Effective mass along ∇x from the ground state's density, in a monoclinic lattice with space group Pc

In the infinite continuum, H = −∇² + (∇²√ρ)/√ρ has ground state √ρ, where

ρ = 1 − 0.4 C₁ − 0.15 C₂ + 0.3 C₃ + 0.3 C₄
C₁ = cos y
C₂ = cos x
C₃ = sin x cos y
C₄ = sin y cos z

The coordinates are the phases of the reciprocal basis vectors, in which ∇² = ∂x² + 0.5∂x∂z + 0.75∂y² + 2∂z². For small k along ∇x the lowest band is φ|k|². Bound φ = m/m*, which is also a mean-field condensate's superfluid fraction at this density.

Bounds are rounded outwards (lower ones down, upper ones up). Percentages come from the printed numbers.

For periodic u, the state √ρ exp(iκ(x + u)) has energy κ²J, where J = ⟨ρ|∇(x + u)|²⟩ is a mean over the cell. The best u is exact to order κ², so φ = min J. Subdividing the cell proves 0.2 ≤ ρ ≤ 1.8, so φ ≥ 0.2. By Cauchy–Schwarz, any conserved current also gives a lower bound. A uniform one gives φ ≥ 1/⟨1/ρ⟩ ≥ 0.82. At fixed x, ρ averages to 1 − 0.15 cos x, so the best u(x) gives the harmonic mean of that, φ ≤ 0.989.

Any u has a residual r = ∇·ρ∇(x + u), and correcting it would lower J by exactly ⟨r (−∇·ρ∇)⁻¹ r⟩. Replacing ρ there by its extremes puts the minimum between J − R/0.2 and J − R/1.8, where R = ⟨r (−∇²)⁻¹ r⟩. These 17 waves are needed, with −∇²f = tf:

wave | t | mean square
f₁ = sin x | 1 | 1/2
f₂ = cos x cos y | 1.75 | 1/4
f₃ = sin y sin z | 2.75 | 1/4
f₄ = cos y | 0.75 | 1/2
f₅ = cos x | 1 | 1/2
f₆ = sin x cos y | 1.75 | 1/4
f₇ = sin(x − z) sin y | 3.25 | 1/4
f₈ = sin 2x | 4 | 1/2
f₉ = cos x cos 2y | 4 | 1/4
f₁₀ = sin(x + z) sin y | 4.25 | 1/4
f₁₁ = cos 2x cos y | 4.75 | 1/4
f₁₂ = sin 2y sin z | 5 | 1/4
f₁₃ = cos(x − z) sin 2y | 5.5 | 1/4
f₁₄ = cos(x + z) sin 2y | 6.5 | 1/4
f₁₅ = sin 2x cos 2y | 7 | 1/4
f₁₆ = sin 2z | 8 | 1/2
f₁₇ = cos 2y sin 2z | 11 | 1/4

∇x·∇C₁ = 0, ∇x·∇C₂ = −f₁, ∇x·∇C₃ = f₂ and ∇x·∇C₄ = −0.25 f₃. So u = 0 has r = 0.15 f₁ + 0.3 f₂ − 0.075 f₃ and R = 0.15²×(1/2)/1 + 0.3²×(1/4)/1.75 + 0.075²×(1/4)/2.75 ≈ 0.02462, giving 0.876 ≤ φ ≤ 0.987. Next vary u in f₁, f₂ and f₃.

−∇·(C₁∇f₁) = f₆
−∇·(C₂∇f₁) = f₈
−∇·(C₃∇f₁) = −f₁₁
−∇·(C₄∇f₁) = (3/8) f₇ + (5/8) f₁₀
−∇·(C₁∇f₂) = (1/2) f₅ + (5/4) f₉
−∇·(C₂∇f₂) = (3/8) f₄ + (11/8) f₁₁
−∇·(C₃∇f₂) = (1/2) f₈ + (7/8) f₁₅
−∇·(C₄∇f₂) = (9/16) f₁₃ + (11/16) f₁₄
−∇·(C₁∇f₃) = (7/4) f₁₂
−∇·(C₂∇f₃) = −(5/4) f₇ + (3/2) f₁₀
−∇·(C₃∇f₃) = (13/16) f₁₃ − (15/16) f₁₄
−∇·(C₄∇f₃) = f₁₆ − (11/8) f₁₇

With coefficients c₁, c₂ and c₃, J = 1 − 0.15 c₁ − 0.15 c₂ + 0.0375 c₃ + 0.5 c₁² + 0.4375 c₂² + 0.6875 c₃². Near its minimum, u = 0.15 f₁ + 0.17 f₂ − 0.03 f₃ has J ≈ 0.97539 and
r = 0.0025 f₂ + 0.0075 f₃ + 0.0095625 f₄ + 0.034 f₅ + 0.06 f₆ − 0.01125 f₇ − 0.003 f₈ + 0.085 f₉ − 0.034875 f₁₀ + 0.0800625 f₁₁ − 0.021 f₁₂ − 0.021375 f₁₃ − 0.0435 f₁₄ − 0.044625 f₁₅ + 0.009 f₁₆ − 0.012375 f₁₇.
Then R ≈ 0.00223 (its largest parts being 26% from f₅, 23% from f₆ and 20% from f₉), so 0.9642 ≤ φ ≤ 0.9742. The best u has the symmetry of ∇x·∇ρ, and all such waves up to a cutoff give:

symmetrized waves in u | J ≤ | φ ≥ | φ ≤ | width/(1 − φ) | time
7 with t ≤ 2.75 | 0.9742 | 0.9680 | 0.9735 | 20% | 1 ms
18 with t ≤ 4.75 | 0.9731 | 0.9711 | 0.9729 | 6.5% | 9 ms
45 with t ≤ 8.75 | 0.97265 | 0.97219 | 0.97260 | 1.5% | 2 ms
104 with t ≤ 14.75 | 0.972531 | 0.972455 | 0.972523 | 0.25% | 11 ms
239 with t ≤ 26.75 | 0.9725095 | 0.9725046 | 0.9725090 | 0.016% | 14 ms
469 with t ≤ 41 | 0.97250811 | 0.97250768 | 0.97250807 | 0.0014% | 47 ms

So 1.02826910 ≤ m*/m ≤ 1.02826952. Second order in ρ − 1 gives 1 − 0.02462, which is provably too high, by about 10% of 1 − φ. Along ∇y, φ lies in [0.8937, 0.8938], so that direction is heavier. Along ∇z, φ lies in [0.9814, 0.9815], so that direction is lighter.

Changing the modulation gives:

ρ | second order | certified φ
1 − 0.2 C₁ − 0.075 C₂ + 0.15 C₃ + 0.15 C₄ | 0.9938 | [0.9936, 0.9937]
1 − 0.15 C₂ + 0.3 C₃ + 0.3 C₄ | 0.9754 | [0.9746, 0.9747]
1 − 0.4 C₁ + 0.3 C₃ + 0.3 C₄ | 0.9866 | [0.9849, 0.9850]
1 − 0.4 C₁ − 0.15 C₂ + 0.3 C₄ | 0.9882 | [0.9874, 0.9875]
1 − 0.4 C₁ − 0.15 C₂ + 0.3 C₃ | 0.9759 | [0.9733, 0.9734]